Thermal correlation of the spin-½ XXZ model on the chain at T = 10

The infinite chain has a site at each integer. Bonds join sites that differ by 1. Each site has Pauli matrices X, Y, Z, and H is the sum of −XᵢXⱼ − YᵢYⱼ − 2 ZᵢZⱼ over bonds. Bound ⟨Z₁Z₂⟩, where spin 1 is on the site at 0 and spin 2 is on the site at 1, in any equilibrium state at temperature T = 10 that has all of H's symmetries.

Bounds are rounded outwards (lower ones down, upper ones up), unless marked "about". Gaps come from the printed numbers.

In equilibrium no local operator a can lower the free energy, which gives the energy–entropy balance ⟨a†[H,a]⟩/T ≥ ⟨a†a⟩ ln(⟨a†a⟩/⟨aa†⟩). The right side is convex, and so at least its tangent (1 + t)⟨a†a⟩ − c⟨aa†⟩ whenever c ≥ eᵗ.

Let spins 3 and 4 be those at positions −1 and 2. Then [H, X₁] = 2iZ₁Y₂ + 2iZ₁Y₃ − 4iY₁Z₂ − 4iY₁Z₃ and [H, Z₁] = 2iY₁X₂ + 2iY₁X₃ − 2iX₁Y₂ − 2iX₁Y₃, and so on. Symmetry, with complex conjugation, reduces the averages needed below to m₁ = ⟨Z₁Z₂⟩, m₂ = ⟨X₁X₂⟩, m₃ = ⟨Z₂Z₃⟩ and m₄ = ⟨X₂X₃⟩. Each inequality is scaled to whole numbers.

For a lower bound:
a = X₁X₂ − Y₁Y₂ has ⟨a†a⟩ = 2 + 2m₁, ⟨aa†⟩ = 2 + 2m₁ and ⟨a†[H,a]⟩ = 16m₁ + 8m₂ + 16m₃, and with t = 0, c = 1 gives 2m₁ + m₂ + 2m₃ ≥ 0.
a = X₂ + X₁ + iY₁Z₂ + iZ₁Y₂ has ⟨a†a⟩ = 4 − 4m₁ + 8m₂, ⟨aa†⟩ = 4 + 4m₁ and ⟨a†[H,a]⟩ = −8 + 24m₁ − 16m₃ + 16m₄, and with t = 1/8, c = 17/15 gives −23 + 343m₁ − 270m₂ − 48m₃ + 48m₄ ≥ 0.
a = X₂ − X₁ − iY₁Z₂ + iZ₁Y₂ has ⟨a†a⟩ = 4 − 4m₁ − 8m₂, ⟨aa†⟩ = 4 + 4m₁ and ⟨a†[H,a]⟩ = −24 + 40m₁ + 64m₂ − 16m₃ − 16m₄, and with t = −1/2, c = 5/8 gives −19 + 85m₁ + 104m₂ − 16m₃ − 16m₄ ≥ 0.
Added with weights 161, 4, 9, these make −263 + 2459m₁ + 17m₂ − 14m₃ + 48m₄ ≥ 0. As no m exceeds 1 in size, m₁ ≥ 184/2459, about 0.075.

For an upper bound:
a = X₁X₂ + Y₁Y₂ has ⟨a†a⟩ = 2 − 2m₁, ⟨aa†⟩ = 2 − 2m₁ and ⟨a†[H,a]⟩ = 16m₁ + 8m₂ − 16m₃, and with t = 0, c = 1 gives 2m₁ + m₂ − 2m₃ ≥ 0.
a = X₂ + X₁ − iY₁Z₂ − iZ₁Y₂ has ⟨a†a⟩ = 4 + 4m₁, ⟨aa†⟩ = 4 − 4m₁ + 8m₂ and ⟨a†[H,a]⟩ = 8 + 24m₁ + 16m₂ + 16m₃, and with t = 1/2, c = 5/3 gives 11 − 77m₁ + 112m₂ + 12m₃ ≥ 0.
a = X₂ − X₁ + iY₁Z₂ − iZ₁Y₂ has ⟨a†a⟩ = 4 + 4m₁, ⟨aa†⟩ = 4 − 4m₁ − 8m₂ and ⟨a†[H,a]⟩ = 24 + 40m₁ + 16m₂ + 16m₃, and with t = 1, c = 11/4 gives 27 − 75m₁ − 102m₂ + 8m₃ ≥ 0.
Added with weights 50, 5, 6, these make 217 − 735m₁ − 2m₂ + 8m₃ ≥ 0. As no m exceeds 1 in size, m₁ ≤ 227/735, about 0.309.

Imposing this for every a on k connected sites, at 12 equally spaced t up to ±0.6875, with stationarity and positive density matrices on k + 1 sites, is a semidefinite program. Gaps are relative to a 14-site cluster's uncertified 0.19.
k | shapes of k sites | unknown averages | m₁ ≥ | m₁ ≤ | gap | time
1 | 1 | 2 | −0.337 | 1.000 | 704% | 0.3 s
2 | 1 | 4 | 0.108 | 0.291 | 96% | 0.1 s
3 | 1 | 15 | 0.155 | 0.227 | 38% | 0.3 s
4 | 1 | 37 | 0.170 | 0.202 | 17% | 7 s

At k = 4, the range is [−0.918, 1.000] without the balance inequalities, [0.170, 0.310] with only the negative t, [0.135, 0.202] with only the positive t, and [0.169, 0.206] with four t up to ±0.5625. Leaving out stationarity gives [0.168, 0.204]. At other temperatures, with the t spaced to suit, it is [0.048, 0.051] at T = 40, [0.093, 0.101] at T = 20, [0.280, 0.398] at T = 5 and [0.380, 0.732] at T = 5/2.